The mixture A₅B₃C in a two-dimensional trap, with Gaussian forces

Five bosons A of mass 3, three bosons B of mass 1 and one particle C of mass 6 move in ℝ², each with p²/2m + ½mx² (ħ = ω = 1). A pair at distance r has V = 0 for AA, V = −0.8 exp(−r²/4) for AB, V = −0.8 exp(−r²/4) for AC, V = −0.4 exp(−r²/4) for BB and V = −0.2 exp(−r²/4) for BC. E is the ground-state energy.

Bounds, including those on the pairs' levels, are rounded outwards (lower ones down, upper ones up). The gap and percentages come from the printed numbers.

The total mass is 15 + 3 + 6 = 24. Post's identity makes H − 1 a sum of pair terms ½wp² + ½kr² + V, with k = mm′/24 and w = (m + m′)²/(24mm′). Bazley's projection certifies their levels.
pair | number | k | w | √(wk) | first order | level ≥
AA | 10 | 3/8 | 1/6 | 0.2500 | 0.2500 + 0 | 0.2500
AB | 15 | 1/8 | 2/9 | 0.1667 | 0.1667 − 0.6000 | −0.4790
AC | 5 | 3/4 | 3/16 | 0.3750 | 0.3750 − 0.7111 | −0.3434
BB | 3 | 1/24 | 1/6 | 0.08333 | 0.0833 − 0.2667 | −0.2162
BC | 3 | 1/4 | 49/144 | 0.2917 | 0.2917 − 0.1548 | 0.1348
So E ≥ 1 + 10 × 0.2500 − 15 × 0.4790 − 5 × 0.3434 − 3 × 0.2162 + 3 × 0.1348 = −5.6462.

The internal kinetic energy of A₅ and B₃ can be reshared, since any normalized mix of pᵢ − P/N, pⱼ − P′/N′ and two species' relative momentum is conjugate to r, with P and P′ their total momenta. A share s from N bosons of total mass M gives like pairs w = 4s/M, and n unlike pairs √w = Σ√(s(N − 1)²/Mn) + √((M + M′)²/24MM′n). A gives 0.45 (was 5/8) to AA, 0.29 (was 1/8) to AB and 0.26 (was 1/4) to AC; B gives 0.72 (was 5/8) to AB, 0.17 (was 1/8) to BB and 0.11 (was 1/4) to BC (0.50 s to optimize).
pair | w, rounded down | √(wk) | first order | level ≥
AA | 0.45 × 4/15 ≥ 0.12000 | 0.2121 | 0.2121 + 0 | 0.2121
AB | [√(0.29 × 16/225) + √(0.72 × 4/45) + √(1/50)]² ≥ 0.28945 | 0.1902 | 0.1902 − 0.5795 | −0.4368
AC | [√(0.26 × 16/75) + √(49/1200)]² ≥ 0.19148 | 0.3790 | 0.3790 − 0.7103 | −0.3386
BB | 0.17 × 4/3 ≥ 0.22666 | 0.09718 | 0.0972 − 0.2527 | −0.1887
BC | [√(0.11 × 4/9) + √(1/16)]² ≥ 0.22194 | 0.2356 | 0.2356 − 0.1619 | 0.0717
Now E ≥ 1 + 10 × 0.2121 − 15 × 0.4368 − 5 × 0.3386 − 3 × 0.1887 + 3 × 0.0717 = −5.4750.

From above take exp(−½Σar²), with a = 0.39 for AA, 0.23 for AB, 0.9 for AC, 0.084 for BB and 0.29 for BC. A pair has ⟨r²⟩ = R and ⟨exp(−r²/4)⟩ = (1 + R/4)^(−1), where R is its resistance in a network of conductances a. Modes within A have stiffness 5 × 0.39 + 3 × 0.23 + 1 × 0.9 = 3.54 and within B have stiffness 5 × 0.23 + 3 × 0.084 + 1 × 0.29 = 1.692. Energies are rounded up.
pair | R | (1/2)a(1/m + 1/m′) | (1/2)kR | ⟨V⟩ | all such pairs
AA | 2/3.54 ≈ 0.564972 | 0.130000 | 0.105933 | 0 | 2.359330
AB | (4/5)/3.54 + (2/3)/1.692 + 1/4.179 ≈ 0.85929 | 0.153334 | 0.053706 | −0.658532 | −6.772380
AC | (4/5)/3.54 + 1/5.1948 ≈ 0.41849 | 0.225000 | 0.156934 | −0.724229 | −1.711475
BB | 2/1.692 ≈ 1.18203 | 0.084000 | 0.024626 | −0.308759 | −0.600399
BC | (2/3)/1.692 + 1/2.8228 ≈ 0.74827 | 0.169167 | 0.093534 | −0.168482 | 0.282657
With the centre of mass, E ≤ −5.4422.

So −5.4750 ≤ E ≤ −5.4422. The gap 0.0328 is 0.22% of the trial state's Σ|⟨V⟩| = 14.9, and resharing closed 84% of Post's. Gaussians of the unrounded widths overshoot the reshared levels by totals of 0.0003 for AA, 0.0060 for AB, 0.0004 for AC, 0.0013 for BB and 0.0050 for BC, leaving 0.0198 for the trial state's extra kinetic energy and rounding.

Changing only AB gives:
V for AB | A's share to AB | Post | reshared | upper
0.8 exp(−r²/4) | 0.04 | 11.254 | 11.544 | 12.617
−0.4 exp(−r²/4) | 0.2 | −0.670 | −0.589 | −0.576
−1.6 exp(−r²/4) | 0.417 | −16.019 | −15.555 | −15.476